The best order of 9 unequal ions in a linear harmonic trap

9 classical particles move on the x axis: 5 of kind A (charge q = 1, trap energy 0.5x² + 0.1x), 2 of kind B (charge q = 1, trap energy 0.5x² − 0.1x) and 2 of kind C (charge q = 4, trap energy 2x²). A pair at distance r adds qq′/r. Find the order in the ground state, and enclose its energy E₀.

Bounds, including the cost of other orders, are rounded outwards (lower ones down, upper ones up), and the closest rival's energy down and its slack up. Percentages come from the printed bounds.

In a fixed order each pair energy is convex in x′ − x, so it lies above its tangent at trial positions, a constant force qq′/r². The particles then decouple. With G the net force on one from the others and the linear term, minimizing kx²/2 − Gx, where k = q, gives E ≥ E_trial − Σ (kx − G)²/(2k) for that whole order. Take AAAACCABB at −3.46, −2.71, −2.08, −1.49, −0.52, 0.91, 1.93, 2.6, 3.36. For each later particle, a row gives the distance, the pair energy and the force on that particle.
A₁ | 0.75, 1.3333, 1.7778 | 1.38, 0.7246, 0.5251 | 1.97, 0.5076, 0.2577 | 2.94, 1.3605, 0.4628 | 4.37, 0.9153, 0.2095 | 5.39, 0.1855, 0.0344 | 6.06, 0.165, 0.0272 | 6.82, 0.1466, 0.0215
A₂ | 0.63, 1.5873, 2.5195 | 1.22, 0.8197, 0.6719 | 2.19, 1.8265, 0.834 | 3.62, 1.105, 0.3052 | 4.64, 0.2155, 0.0464 | 5.31, 0.1883, 0.0355 | 6.07, 0.1647, 0.0271
A₃ | 0.59, 1.6949, 2.8727 | 1.56, 2.5641, 1.6437 | 2.99, 1.3378, 0.4474 | 4.01, 0.2494, 0.0622 | 4.68, 0.2137, 0.0457 | 5.44, 0.1838, 0.0338
A₄ | 0.97, 4.1237, 4.2512 | 2.4, 1.6667, 0.6944 | 3.42, 0.2924, 0.0855 | 4.09, 0.2445, 0.0598 | 4.85, 0.2062, 0.0425
C₅ | 1.43, 11.1888, 7.8243 | 2.45, 1.6327, 0.6664 | 3.12, 1.2821, 0.4109 | 3.88, 1.0309, 0.2657
C₆ | 1.02, 3.9216, 3.8447 | 1.69, 2.3669, 1.4005 | 2.45, 1.6327, 0.6664
A₇ | 0.67, 1.4925, 2.2277 | 1.43, 0.6993, 0.489
B₈ | 0.76, 1.3158, 1.7313
particle | G | kx | slack
A₁ | −3.416 | −3.46 | 0.00097
A₂ | −2.7618 | −2.71 | 0.0013
A₃ | −2.1609 | −2.08 | 0.0033
A₄ | −1.4311 | −1.49 | 0.0017
C₅ | −1.9756 | −2.08 | 0.0014
C₆ | 3.5692 | 3.64 | 0.00063
A₇ | 1.9229 | 1.93 | 2.5×10⁻⁵
B₈ | 2.576 | 2.6 | 0.00029
B₉ | 3.3773 | 3.36 | 0.00015
The rows' pair energies sum to 5.3384 + 5.907 + 6.2437 + 6.5335 + 15.1345 + 7.9212 + 2.1918 + 1.3158, and the trap adds 24.6384. The minimum for AAAACCABB is therefore in [75.2145, 75.2244].

trial for AAAACCABB | lower | upper | gap/E₀
equal spacing 0.9 from −3.8, matched to the equilibrium | 20 | 80 | 80%
equilibrium rounded to 0.1 | 74.74 | 75.26 | 0.69%
equilibrium rounded to 0.01 | 75.2145 | 75.2244 | 0.013%
equilibrium rounded to 0.001 | 75.223575 | 75.223625 | 6.6×10⁻⁵%

The closest rival, AAAACACBB, taken at −3.47, −2.73, −2.1, −1.51, −0.55, 0.4, 1.38, 2.5, 3.29, has the unbalanced forces −0.0051, 0.0201, −0.0573, 0.016, 0.0872, 0.0237, −0.1288, 0.0173, 0.0271, so it can't go below its energy less its slack, 75.3036 − 0.0059 = 75.2977. Certifying all 756 orders at their equilibria, in interval arithmetic, took 2.7 s. The table has the lowest 14 and the highest two.
rank | order | spacings | E, at least
1 | AAAACCABB | 0.74, 0.63, 0.60, 0.97, 1.42, 1.02, 0.67, 0.76 | 75.223619
2 | AAAACACBB | 0.74, 0.63, 0.59, 0.96, 0.95, 0.98, 1.13, 0.79 | 75.3031
3 | AAAAACCBB | 0.73, 0.62, 0.57, 0.56, 0.93, 1.44, 1.13, 0.80 | 75.3043
4 | AAAACCBAB | 0.74, 0.63, 0.60, 0.97, 1.43, 1.03, 0.65, 0.77 | 75.355
5 | AAACACABB | 0.76, 0.66, 1.02, 0.95, 0.96, 1.01, 0.67, 0.76 | 75.402
6 | AAAACCBBA | 0.74, 0.63, 0.60, 0.97, 1.43, 1.03, 0.65, 0.74 | 75.506
7 | AAACACBAB | 0.76, 0.66, 1.02, 0.95, 0.96, 1.02, 0.65, 0.77 | 75.534
8 | AAACCAABB | 0.76, 0.66, 1.03, 1.42, 0.96, 0.59, 0.64, 0.75 | 75.537
9 | AAACAACBB | 0.75, 0.65, 1.01, 0.91, 0.55, 0.94, 1.12, 0.79 | 75.657
10 | AAACCABAB | 0.76, 0.66, 1.03, 1.42, 0.96, 0.60, 0.62, 0.75 | 75.663
11 | AAACACBBA | 0.76, 0.66, 1.02, 0.95, 0.96, 1.02, 0.65, 0.74 | 75.684
12 | AAAACBCAB | 0.74, 0.63, 0.59, 0.96, 0.96, 0.96, 1.10, 0.80 | 75.719
13 | AAACCBAAB | 0.76, 0.66, 1.03, 1.42, 0.96, 0.58, 0.63, 0.75 | 75.781
14 | AAACCABBA | 0.76, 0.66, 1.03, 1.42, 0.96, 0.60, 0.63, 0.72 | 75.811
755 | CBABAAAAC | 0.95, 0.51, 0.49, 0.47, 0.47, 0.49, 0.52, 0.96 | 81.79
756 | CBBAAAAAC | 0.95, 0.52, 0.48, 0.47, 0.48, 0.49, 0.52, 0.96 | 81.89
The first equilibrium's energy is at most 75.223620. So 75.223619 ≤ E₀ ≤ 75.223620, and the ground state is AAAACCABB. Any other order costs at least 0.079 more, about 0.11% of E₀.